24 strictly correlated electrons in a dome-shaped cloud with an exponential core

In continuous three-dimensional space, 24 electrons have a density ρ that is the sum of a part ∝ exp(−2r), holding 0.5, and a part ∝ √(1 − r²/36) for r < 6, holding 23.5. Pairs at distance d repel with w = exp(−d/2)/d. V is the least mean repulsion of any plan, a joint distribution of the 24 positions with density ρ.

Bounds on V are rounded outwards (lower ones down, upper ones up), and percentages come from the printed numbers unless stated otherwise.

A first bound uses only ∫r²ρ = 0.5·3 + 23.5·18 = 424.5. As Σ_{i<j} d² = 24Σ|r_i|² − |Σr_i|², the mean d² of the 276 pairs is at most (2/23)·424.5 ≈ 36.9, and since w is falling and convex in d², V is at least 276 times w at that d²: V ≥ 2.17.

Upper bounds. The mean number N(r) within r is 1, 2, … at r = 1.57, 2.08, 2.45, 2.74, 2.99, 3.20, 3.40, 3.58, 3.75, 3.91, 4.06, 4.21, 4.35, 4.48, 4.62, 4.75, 4.88, 5.01, 5.14, 5.28, 5.42, 5.56, 5.73. Cut ρ into 2400 thin shells of equal weight, deal them into 100 equally likely configurations, optimize each one's angles and rotate it at random. Placing electrons at N(r) = t, 1 + t, 2 + t, … for 0 < t < 1 gives V ≤ 5.705, the zigzag t, 2 − t, 2 + t, 4 − t, 4 + t, … gives 5.688, and annealing the deal gives 5.675 (41 s).

Lower bounds. Suppose w ≥ g = u(r) + u(r′) + Σ_{l≤L} K_l(r, r′) P_l(cos θ) at all radii and mutual angles θ, where each kernel K_l is positive semidefinite. Summed over all pairs and self-pairs, its term is a sum of squared multipole moments, which average at least those of ρ (zero for l > 0). So V ≥ 23∫ρu + ½∬ρρK₀ − ½Σ∫ρK_l(r, r). A semidefinite program finds g in 22 radial splines, and interval arithmetic checks it everywhere, lowering it slightly where needed. Gaps to the best plan are relative to its repulsion:
L | unknowns | V ≥ | gap | time | g at r = r′ = 4.2
0 | 253 | 1.251 | 78% | 4 s | 0.00178
1 | 506 | 3.412 | 40% | 5 s | 0.00863 + 0.01575 cos θ
2 | 759 | 4.443 | 22% | 9 s | 0.01400 + 0.02623 cos θ + 0.01401 P₂
3 | 1012 | 5.197 | 8.4% | 14 s | 0.01978 + 0.03812 cos θ + 0.02824 P₂ + 0.01408 P₃
4 | 1265 | 5.487 | 3.3% | 18 s | 0.02325 + 0.04521 cos θ + 0.03807 P₂ + 0.02243 P₃ + 0.00811 P₄
6 | 1771 | 5.642 | 0.58% | 32 s | 0.02736 + 0.05441 cos θ + 0.05077 P₂ + 0.03515 P₃ + 0.01927 P₄ + 0.00791 P₅ + 0.00186 P₆
8 | 2277 | 5.643 | 0.56% | 59 s | 0.02737 + 0.05445 cos θ + 0.05085 P₂ + 0.03521 P₃ + 0.01933 P₄ + 0.00792 P₅ + 0.00184 P₆ + 0.00003 P₇ + 0.00001 P₈

So 5.643 ≤ V ≤ 5.675. What follows is uncertified. In the best plan, multipole fluctuations account for 7% of the unrounded gap (l = 2), 3% (l = 3), 9% (l = 4), 3% (l = 5) and 4% (l = 6). The rest is any other l, w − g on the plan's pairs, and discretization.

The bound's derivative approximates the Kantorovich potential v = δV/δρ; a trap −v would balance the repulsion. The last three columns are averages over the best plan, for an electron at r and for the count within r:
r | N(r) | ρ | v − v(5.9) | outward force | distance to nearest neighbour | count's variance
0.8 | 0.20 | 0.076 | 0.852 | 0.081 | 2.8 | 0.2
1.3 | 0.64 | 0.055 | 0.803 | 0.11 | 2.8 | 0.2
2.5 | 3.17 | 0.041 | 0.625 | 0.18 | 2.8 | 0.8
3.1 | 5.51 | 0.038 | 0.513 | 0.20 | 3.0 | 0.7
3.6 | 8.10 | 0.035 | 0.410 | 0.21 | 3.2 | 2.9
4 | 10.58 | 0.033 | 0.327 | 0.20 | 3.2 | 1.8
4.4 | 13.38 | 0.030 | 0.246 | 0.20 | 3.3 | 1.2
4.7 | 15.62 | 0.027 | 0.189 | 0.18 | 3.3 | 1.9
5.1 | 18.68 | 0.023 | 0.119 | 0.17 | 3.4 | 3.1
5.4 | 20.89 | 0.019 | 0.0712 | 0.15 | 3.5 | 2.6
5.8 | 23.34 | 0.011 | 0.0142 | 0.13 | 3.7 | 0.7
5.9 | 23.76 | 0.0080 | 0 | 0.13 | 3.7 | 0.4

How closely the rounded series for g follow w at r = r′ = 4.2 (rounded and not yet lowered, they can slightly exceed it):
θ | w | L = 2 | L = 4 | L = 8
15° | 0.52716 | 0.05194 | 0.12475 | 0.17233
30° | 0.15511 | 0.04547 | 0.09367 | 0.11572
45° | 0.06235 | 0.03605 | 0.05748 | 0.06127
60° | 0.02916 | 0.02536 | 0.02894 | 0.02856
75° | 0.01517 | 0.01519 | 0.01317 | 0.01456
90° | 0.00864 | 0.00700 | 0.00726 | 0.00862
105° | 0.00536 | 0.00161 | 0.00524 | 0.00525
120° | 0.00362 | −0.00087 | 0.00336 | 0.00348
150° | 0.00213 | 0.00004 | 0.00080 | 0.00210
180° | 0.00179 | 0.00178 | 0.00179 | 0.00179

Each program's dual is a relaxed pair distribution. In any plan 24 + 2⟨Σ_{i<j} P_l(cos θ)⟩ is a mean square, but these distributions need to keep it nonnegative only for l ≤ L:
l | L = 2 | L = 4 | L = 8 | plan
1 | 0.01 | 0.1 | 0.1 | 0.1
2 | 2.4 | 0.1 | 0.1 | 0.2
3 | −254 | 4 | 2.1 | 2.3
4 | 205 | 4 | 8 | 6
5 | 19 | −124 | 1.7 | 2.2
6 | 189 | 163 | 1.6 | 2.3